A two-dimensional donor with Rashba and Dresselhaus couplings, in an in-plane Zeeman field

In effective atomic units, H = ½p² + 1.75σ_xp_y − 1.25σ_yp_x − 0.25σ_x − 1/r, with Pauli matrices σ. The Rashba and Dresselhaus constants are 1.5 and 0.25, with x along [110]. Enclose E, the second level with even parity under x → −x combined with σ_x, in the 2D continuum.

Bounds, including intermediate ones, are rounded outwards (lower ones down, upper ones up). Gaps and percentages come from the printed numbers.

Without the attraction, H₀ has the lowest band ½p² − √((1.75p_y − 0.25)² + (1.25p_x)²). At its minimum the spin lies along the field, and the energy is E₀ = −1.75²/2 − 0.25 = −57/32. Below, a label (m, spin) stands for its normalized projection on the mirror sector, so that m = 0 with ↑ has the spinor (|↑⟩ + |↓⟩)/√2.

Giving 0.135p² to the attraction puts its second level in this sector, n = 3/2, at −(2/9)/0.27. Then the band of H₀ − 0.135p² starts at −1.75²/1.46 − 0.25 ≥ −2.3477. Together, E ≥ −3.1708.

To prove E ≥ ε, show that H − ε has at most one negative eigenvalue. For a share t of the kinetic energy, write H − ε = [t(p² + λ²)/2 − 1/r] + W. The bracket is diagonal in the Sturmians, which are Coulomb functions with the common exponent λ and ⟨1/r⟩ = 1. Its entries are tλn − 1, with n = radial nodes + |m| + ½, so only the first few are negative. If W ≥ 0, then W ≥ WP(PWP)⁻¹PW for any projector P (Aronszajn), and with P on a few Sturmians that leaves a finite matrix.

Now P takes all Sturmians with n ≤ N. The upper bound is Rayleigh–Ritz's in the same shells, with its own λ, and both are checked in interval arithmetic.
N | functions | λ | t | lower | upper | gap/binding | seconds, given λ
3/2 | 4 | 2.3 | 0.21 | −2.77 | −0.4 | 7.0 | 0.009
5/2 | 9 | 2.3 | 0.151 | −2.47 | −1.70 | 2.3 | 0.01
9/2 | 25 | 2 | 0.12 | −2.24 | −1.99 | 0.74 | 0.01
13/2 | 49 | 2 | 0.099 | −2.151 | −2.082 | 0.20 | 0.01
19/2 | 100 | 2 | 0.092 | −2.1240 | −2.1141 | 0.029 | 0.02
27/2 | 196 | 2 | 0.091 | −2.11918 | −2.11867 | 0.0015 | 0.04
39/2 | 400 | 2 | 0.091 | −2.1189306 | −2.1189262 | 1.3e-5 | 0.2
49/2 | 625 | 2 | 0.091 | −2.118928566 | −2.118928494 | 2.1e-7 | 0.5
The binding energy obeys 0.337678494 ≤ E₀ − E ≤ 0.337678566, and relative gaps use its lower end. The earlier lower bound falls short of the best upper one by 312% (shared kinetic energy).

Keeping only the lowest angular momenta, at N = 27/2 and the same λ, with t searched afresh:
max abs(m) | its weight in ψ at N = 49/2 (uncertified) | lower | upper
0 | 0.0616 | −3.3 | −0.4
1 | 0.2141 | −2.70 | −1.72
2 | 0.2809 | −2.40 | −1.92
3 | 0.1934 | −2.28 | −1.99
4 | 0.1319 | −2.191 | −2.066

The best Ritz function's moments (uncertified) are ⟨1/r⟩ ≈ 0.719, ⟨r⟩ ≈ 2.13, ⟨σ_xp_y⟩ ≈ −1.55, ⟨σ_yp_x⟩ ≈ 0.324 and ⟨σ_x⟩ ≈ 0.819.

Other levels, bounded the same way:
sector | level | lower | upper | level − E ≥ | ≤
odd mirror parity | 1 | −3.71997 | −3.71996 | −1.60105 | −1.60103
even mirror parity | 1 | −4.14513 | −4.14512 | −2.02621 | −2.02619

Varying a factor on the coupling:
factor | E₀ | binding at least | at most
0.3 | −0.3878 | 0.24874 | 0.24875
0.7 | −1.000 | 0.31320 | 0.31321
1 | −57/32 | 0.33767 | 0.33768
1.4 | −3.25125 | 0.34458 | 0.34494